Two electrons in CH₄⁸⁺, with neighbouring nuclei 0.4 bohr apart

Nuclei of charges 6, 1, 1, 1 and 1 are fixed with the last four 0.4 bohr from the first, along ±x and ±y. In atomic units and in the continuum, an electron has h = −∇²/2 − Σ Zₖ/rₖ. Bound the lowest level E of H = h₁ + h₂ + 1/r₁₂.

Final and intermediate bounds are rounded outwards (lower ones down, upper ones up). Gaps come from the printed bounds.

1. The united atom. Sharing the kinetic energy and the repulsion as 3/5, 1/10, 1/10, 1/10, 1/10 makes H an average of ions of charge 10. Their bare ground state has ⟨r₁₂⟩ = 7/32, so Bazley's projection gives E ≥ −100 + min(32/7, 75/2) = −668/7 ≥ −95.43.

2. The two lowest levels e₁ and e₂ of h. With K = (κ² − ∇²)/2, each 1/rₖ is K/κ on e^(−κrₖ) and at most K/(2κ) on its K-orthogonal complement (Coulomb Sturmians). In K's inner product their normalized overlap is S = (1 + κd)e^(−κd) at distance d. So h's nth level is at least −κ²/2 if Σ Zₖ + λₙ ≤ 2κ, where λₙ is the nth largest eigenvalue of SₖₗZₗ.
At κ = 8.08, S is at most 0.1671 (d = 0.4), 0.0577 (d = 0.4√2) and 0.0117 (d = 0.8), and λ₁ is at most the largest row sum with the weights 1, 0.2, 0.2, 0.2, 0.2:
nucleus 1: 6 + 0.8·0.1671 ≤ 6.134
nuclei 2, 3, 4 and 5: 1 + (6·0.1671 + 0.4·0.0577 + 0.2·0.0117)/0.2 ≤ 6.141
As 10 + 6.141 ≤ 2·8.08, e₁ ≥ −8.08²/2 ≥ −32.65.
At κ = 5.70, S, rounded up by less than 0.001, is 0.336, 0.169 and 0.059, and by interlacing λ₂ is at most the largest absolute row sum after removing nucleus 1:
nuclei 2, 3, 4 and 5: 1 + 2·0.169 + 0.059 = 1.397
As 10 + 1.397 ≤ 2·5.70, e₂ ≥ −16.25. Without repulsion, E ≥ −2·32.65 = −65.3.

3. Projecting on the unknown orbital. With Δ = e₂ − e₁, the dipole sum rule limits each coordinate's variance in h's ground state to 1/(2Δ), so ⟨r₁₂⟩ ≤ √(3/Δ) for two electrons in it. Bazley's bound 2e₁ + min(√(Δ/3), Δ) rises with both levels, so their lower bounds may stand in.
E ≥ −2·32.65 + min(√(16.4/3), 16.4) ≥ −62.97.

4. A trial state. Put both electrons in e^(−s) at nucleus 1, with s = 6r. Its kinetic energy is (1/2)·6², its self-repulsion is (5/8)·6, and its potential is 6·v(s), with v = 1/s − (1/s + 1)e^(−2s).
Charge 6 at the centre: v = 1.
Charge 4 at distance 0.4: s = 2.4 and v ≥ 0.40500.
So E ≤ 6² − 12·(6 + 4·0.40500) + (5/8)·6 = −51.69.

Result: −62.97 ≤ E ≤ −51.69. Relative to the trial state's total binding, 51.69, the gaps are 84.6% (united atom), 26.3% (no repulsion) and 21.8% (sum rule). A Gaussian basis gives e₁ ≈ −27.79 and e₂ ≈ −11.57 (uncertified), with which step 3 would give −53.25. Every triplet lies above −32.65 − 16.25 = −48.9, so at least 2.79 above E.

Second case. Nuclei of charges 6, 1, 1, 1 and 1 are fixed with the last four 0.8 bohr from the first, along ±x and ±y.

1. The united atom. As in the last case.

2. The two lowest levels e₁ and e₂ of h.
At κ = 8.01, S is at most 0.0123 (d = 0.8), 0.0012 (d = 0.8√2) and 0.0001 (d = 1.6), and λ₁ is at most the largest row sum with the weights 1, 0.015, 0.015, 0.015, 0.015:
nucleus 1: 6 + 0.06·0.0123 ≤ 6.001
nuclei 2, 3, 4 and 5: 1 + (6·0.0123 + 0.03·0.0012 + 0.015·0.0001)/0.015 ≤ 5.923
As 10 + 6.001 ≤ 2·8.01, e₁ ≥ −8.01²/2 ≥ −32.09.
At κ = 5.52, S, rounded up by less than 0.001, is 0.066, 0.015 and 0.002, and by interlacing λ₂ is at most the largest absolute row sum after removing nucleus 1:
nuclei 2, 3, 4 and 5: 1 + 2·0.015 + 0.002 = 1.032
As 10 + 1.032 ≤ 2·5.52, e₂ ≥ −15.24. Without repulsion, E ≥ −2·32.09 = −64.18.

3. Projecting on the unknown orbital.
E ≥ −2·32.09 + min(√(16.85/3), 16.85) ≥ −61.82.

4. A trial state. Put both electrons in e^(−s) at nucleus 1, with s = 5.7r. Its kinetic energy is (1/2)·5.7², its self-repulsion is (5/8)·5.7, and its potential is 5.7·v(s), with v = 1/s − (1/s + 1)e^(−2s).
Charge 6 at the centre: v = 1.
Charge 4 at distance 0.8: s = 4.56 and v ≥ 0.21916.
So E ≤ 5.7² − 11.4·(6 + 4·0.21916) + (5/8)·5.7 ≤ −42.34.

Result: −61.82 ≤ E ≤ −42.34. Relative to the trial state's total binding, 42.34, the gaps are 125% (united atom), 51.6% (no repulsion) and 46.0% (sum rule). A Gaussian basis gives e₁ ≈ −23.00 and e₂ ≈ −9.38 (uncertified), with which step 3 would give −43.87.

Third case. Nuclei of charges 6, 1, 1, 1 and 1 are fixed with the last four 2 bohr from the first, along ±x and ±y.

1. The united atom. As in the last case.

2. The two lowest levels e₁ and e₂ of h.
At κ = 8.01, S is at most 0.0001 (d = 2), 0.0001 (d = 2√2) and 0.0001 (d = 4), and λ₁ is at most the largest row sum with the weights 1, 0.01, 0.01, 0.01, 0.01:
nucleus 1: 6 + 0.04·0.0001 ≤ 6.001
nuclei 2, 3, 4 and 5: 1 + (6·0.0001 + 0.02·0.0001 + 0.01·0.0001)/0.01 ≤ 1.061
As 10 + 6.001 ≤ 2·8.01, e₁ ≥ −8.01²/2 ≥ −32.09.
At κ = 5.51, S, rounded up by less than 0.001, is 0.001, 0.001 and 0.001, and by interlacing λ₂ is at most the largest absolute row sum after removing nucleus 1:
nuclei 2, 3, 4 and 5: 1 + 2·0.001 + 0.001 = 1.003
As 10 + 1.003 ≤ 2·5.51, e₂ ≥ −15.19. Without repulsion, E ≥ −2·32.09 = −64.18.

3. Projecting on the unknown orbital.
E ≥ −2·32.09 + min(√(16.9/3), 16.9) ≥ −61.81.

4. A trial state. Put both electrons in e^(−s) at nucleus 1, with s = 5.7r. Its kinetic energy is (1/2)·5.7², its self-repulsion is (5/8)·5.7, and its potential is 5.7·v(s), with v = 1/s − (1/s + 1)e^(−2s).
Charge 6 at the centre: v = 1.
Charge 4 at distance 2: s = 11.4 and v ≥ 0.087719.
So E ≤ 5.7² − 11.4·(6 + 4·0.087719) + (5/8)·5.7 ≤ −36.34.

Result: −61.81 ≤ E ≤ −36.34. Relative to the trial state's total binding, 36.34, the gaps are 163% (united atom), 76.6% (no repulsion) and 70.1% (sum rule). A Gaussian basis gives e₁ ≈ −20.00 and e₂ ≈ −6.54 (uncertified), with which step 3 would give −37.88.